Proving the ground-state spin of a Möbius ladder with 4 rungs as a hopping varies

The eight sites have one orbital each, and the 12 bonds are 1–2–…–8, 1–5, 1–8, 2–6, 3–7 and 4–8. The Hamiltonian is H = −t Σ hᵢⱼ + U Σ nᵢ↑nᵢ↓, where hᵢⱼ = Σσ (c†ᵢσ cⱼσ + h.c.) hops along a bond. Here t = 1 and U = 6, so energies are in units of t.

Let H(λ) be this Hamiltonian with the hopping on 1–2, 1–8, 2–3, 3–4, 4–5 and 5–6 multiplied by λ. E(S) is the finite model's lowest energy with seven electrons and total spin S. Which spin is lowest at each point of 1 ≤ λ ≤ 2?

Lower bounds are rounded down, intervals where the spin is proved are rounded inwards, and those that contain a crossing outwards. Percentages come from the printed intervals.

Values on a grid prove nothing in between, but each E is a minimum of functions linear in λ, and so is concave. It therefore lies above the chord through any two lower bounds, between their points, and below the straight line ⟨H(λ)⟩ of any one trial state, whose slope is that state's hopping energy on the scaled bonds per unit λ. The lower bounds below come from verified Cholesky factorizations (the numbers of multiplets are 2352 for S = 1/2 and 1344 for S = 3/2; 12 s in all), and the lines from the lowest state at each point, rounded upwards.

λ | E(1/2) ≥ | line above E(1/2) | E(3/2) ≥ | line above E(3/2) | other spins ≥
1 | −5.3918 | −1.739 − 3.6527λ | −5.2296 | −1.3717 − 3.8578λ | −4.7492
1.29 | −6.5498 | −0.9462 − 4.3438λ | −6.5446 | 0.1142 − 5.1617λ | −5.7118
1.3 | −6.5934 | −0.9046 − 4.3759λ | −6.5964 | 0.1459 − 5.1862λ | −5.7479
1.5 | −7.5772 | 0.6166 − 5.4624λ | −7.6757 | 0.6996 − 5.5834λ | −6.5063
2 | −10.5153 | 1.8267 − 6.1709λ | −10.6365 | 1.7541 − 6.1952λ | −8.6157

The lines above E(3/2) from λ = 1.5 and 2 meet at λ ≈ 1.723602, at a height of −8.9240. The nearest rival chord, under E(1/2), is at −8.8911 there and clears both ends too, so S = 3/2 on that whole interval. Between λ = 1.29 and 1.3, the chord under E(3/2) minus the line −0.9462 − 4.3438λ above E(1/2) goes from 0.005102 to −0.00326, which gives S = 1/2 from 1.29 up to 1.296. Between λ = 1.3 and 1.29, the chord under E(1/2) minus the line 0.1459 − 5.1862λ above E(3/2) goes from 0.00276 to −0.005502, which gives S = 3/2 from 1.3 down to 1.2967. The points were chosen one at a time, each near the middle of a long stretch that was still open. Using every interval's chords and the lines from its two ends, they decide this much:

point added | proved | share of the range left open
1 and 2 | S = 1/2 on (1, 1.09); S = 3/2 on (1.89, 2) | 80%
1.5 | S = 1/2 on (1, 1.13); S = 3/2 on (1.42, 2) | 29%
1.3 | S = 1/2 on (1, 1.282); S = 3/2 on (1.298, 2) | 1.6%
1.29 | S = 1/2 on (1, 1.2961); S = 3/2 on (1.2967, 2) | 0.060%

The doublet and the quartet cross somewhere in 1.2961 ≤ λ ≤ 1.2967. At λ = 1.3 their lines' slopes are −4.3759 and −5.1862, so raising λ favours the quartet.